Ground-state phase diagram of the hard-core lattice gas on the hexagonal lattice of chains

The infinite hexagonal lattice of chains consists of the integer points (x, y, z), with metric R² = 3x² + 3xy + 3y² + 2z². Each site has an occupation n = 0 or 1, and H = Σ V nᵢnⱼ − Σ μ nᵢ, counting each pair once, with couplings labelled by symmetry class. No two particles may form a pair of class 1, 2, 3 or 4.

class | R² | example | pairs per site
1 | 2 | (0,0,0) to (0,0,1) | 1
2 | 3 | (0,0,0) to (1,0,0) | 3
3 | 5 | (0,0,0) to (1,0,1) | 6
4 | 8 | (0,0,0) to (0,0,2) | 1
5 | 9 | (0,0,0) to (1,1,0) | 3
6 | 11 | (0,0,0) to (1,0,2), Δz = ±2 | 6

Bound the ground-state energy per site, E₀, for all real V₅, V₆ and μ.

With spatial averages θ = ⟨n⟩ and P = ⟨nᵢnⱼ⟩, the energy per site is E = −μθ + 3V₅P₅ + 6V₆P₆. An inequality that holds in every state of a small cluster can be averaged over all the cluster's symmetry images. That makes it a linear constraint on these moments in any configuration, periodic or not. Below, a, b, c, … are the values on a cluster's sites, in order, and brackets give the classes of their pairs.

On the pair a (0,0,0), b (1,1,0) [in class 5], L₁ = ⟨b(1−a)⟩ = θ − P₅ ≥ 0.
On the 6-site cluster a (0,0,0), b (1,0,0), c (0,1,0), d (1,1,0), e (1,0,2), f (0,1,2) [ab, ac, bc, bd, be, cd, cf, ef excluded; ad in class 5; ae, af, bf, ce, de, df in 6], the integer N = a+b+c+d−e−f has ⟨N⟩ = 2θ and ⟨N²⟩ = 6θ + 2P₅ − 12P₆, so N(N−1) ≥ 0 gives L₂ = 2θ + P₅ − 6P₆ ≥ 0.
On a (0,0,0), b (1,0,0), c (0,1,0), d (0,0,1), e (1,0,1), f (0,1,1), g (0,0,2), k (1,0,2), l (0,1,2) [ab, ac, ad, ae, af, ag, bc, bd, be, bf, bk, cd, ce, cf, cl, de, df, dg, dk, dl, ef, eg, ek, el, fg, fk, fl, gk, gl, kl excluded; ak, al, bg, bl, cg, ck in 6], N = a+b+c+d+e+f+g+k+l has ⟨N⟩ = 9θ and ⟨N²⟩ = 9θ + 12P₆, so (N−1)(N−2) ≥ 0 gives L₃ = 1 − 9θ + 6P₆ ≥ 0.
On a (0,0,−1), b (1,0,−1), c (0,1,−1), d (1,−1,0), e (0,0,0), f (1,0,0), g (−1,1,0), k (0,1,0), l (1,1,0), m (0,0,1), o (1,0,1), p (0,1,1), r (0,0,2), s (1,0,2), t (0,1,2), add these lines, whose means follow the arrows:
  r + s + t − (a + b + c + e + f + k + m + o + p) → −6θ
  dk + el + fg → 3P₅
  ao + ap + bm + bp + cm + co − (dr + ds + es + et + fr + ft + gr + gt + kr + ks + ls + lt) → −6P₆
Over 86 allowed states the least sum is −1, so L₄ = 1 − 6θ + 3P₅ − 6P₆ ≥ 0.
On a (1,1,−1), b (1,0,0), c (2,0,0), d (0,1,0), e (1,1,0), f (2,1,0), g (0,2,0), k (1,2,0), l (0,0,1), m (1,0,1), o (2,0,1), p (0,1,1), r (1,1,1), s (2,1,1), t (0,2,1), u (1,2,1), v (1,0,2), w (2,0,2), β (0,1,2), γ (1,1,2), ζ (2,1,2), η (0,2,2), κ (1,2,2), ξ (1,1,3), add:
  −(o + s + t + u) − 2(f + k + l + ζ + κ) − 3(c + g + m + p + w + η) − 4(a + b + d + e + v + β + γ + ξ) − 8r → −72θ
  3(bg + cd + vη + wβ) + 2(bf + ck + dk + fg + lr + vζ + wκ + βκ + ζη) − (ou + st) − 2(ms + pu) → 24P₅
  2(am + ap + as + au + mξ + pξ + sξ + uξ) + ao + at + bβ + dv + fκ + kζ + oξ + tξ → 24P₆
  cp + gm + mη + pw − (fm + kp + mζ + pκ) → 0, in a further class 6′, with R² = 11
  2(bk + cg + df + vκ + wη + βζ) − (lo + lt) − 2ot − 4(mu + ps) → 0, in a further class 7, with R² = 12
  cl + gl + lw + lη − (fp + km + mκ + pζ) → 0, in a further class 8, with R² = 14
  2(al + lξ) − (bζ + dκ + fv + kβ) → 0, in a further class 9, with R² = 17
Over 644 allowed states the least sum is −8, so L₅ = 1 − 9θ + 3P₅ + 3P₆ ≥ 0.

These, with the obvious P₅ ≥ 0 and P₆ ≥ 0, enclose a polytope with 6 vertices. As E is linear, its least value at a vertex bounds E₀ from below.

vertex | k with Lₖ = 0 | θ | P₅ | P₆ | E
I | 1, 2 | 0 | 0 | 0 | 0
II | 1, 2, 3, 4 | 1/6 | 1/6 | 1/12 | (3V₅ + 3V₆ − μ)/6
III | 3, 4, 5 | 1/7 | 1/21 | 1/21 | (V₅ + 2V₆ − μ)/7
IV | 2, 4, 5 | 1/8 | 0 | 1/24 | (2V₆ − μ)/8
V | 1, 3 | 1/9 | 1/9 | 0 | (3V₅ − μ)/9
VI | 3, 5 | 1/9 | 0 | 0 | −μ/9

Periodic structures realize these:
I: the empty lattice.
II: particles only where 2x − 2y − z ≡ 0 mod 6 (6-site cell, space group R-3m).
III: particles only where 3x − y + 2z ≡ 0 mod 7 (7-site cell, space group C2/m).
IV: particles only at (0,0,0), with periods (1,0,2), (−1,0,2), (0,2,0) (8-site cell, space group Fmmm).
V: particles only at (0,0,0), with periods (1,1,0), (−1,2,0), (0,0,3) (9-site cell, space group P6/mmm).
VI: particles only at (0,0,0), with periods (2,−1,−1), (1,1,1), (1,−2,1) (9-site cell, space group R-3m).

As all 6 are realized, the bound is always exact. A realized vertex is a ground state wherever no adjacent vertex (in brackets) is lower:
I: 3V₅ + 3V₆ ≥ μ (II), 2V₆ ≥ μ (IV), 3V₅ ≥ μ (V), μ ≤ 0 (VI).
II: μ ≥ 3V₅ + 3V₆ (I), μ ≥ 15V₅ + 9V₆ (III), μ ≥ 12V₅ + 6V₆ (IV), μ ≥ 3V₅ + 9V₆ (V).
III: 15V₅ + 9V₆ ≥ μ (II), μ ≥ 8V₅ + 2V₆ (IV), 2μ ≥ 9V₅ + 18V₆ (VI).
IV: μ ≥ 2V₆ (I), 12V₅ + 6V₆ ≥ μ (II), 8V₅ + 2V₆ ≥ μ (III), μ ≥ 18V₆ (VI).
V: μ ≥ 3V₅ (I), 3V₅ + 9V₆ ≥ μ (II), V₅ ≤ 0 (VI).
VI: μ ≥ 0 (I), 9V₅ + 18V₆ ≥ 2μ (III), 18V₆ ≥ μ (IV), V₅ ≥ 0 (V).

The last table starts from the box in which each moment has its own range, and admits the Lₖ by cluster size. It counts the region's vertices and those that a structure realizes. The searches whose results were kept took 0.6 s, with candidate clusters and inequalities already listed.

inequalities | vertices | realized | relative volume
none | 8 | 1 | 3230
up to 2 sites | 6 | 1 | 1620
up to 6 sites | 5 | 1 | 449
up to 9 sites | 5 | 4 | 1.03
up to 15 sites | 6 | 5 | 1.01
up to 24 sites | 6 | 6 | 1.00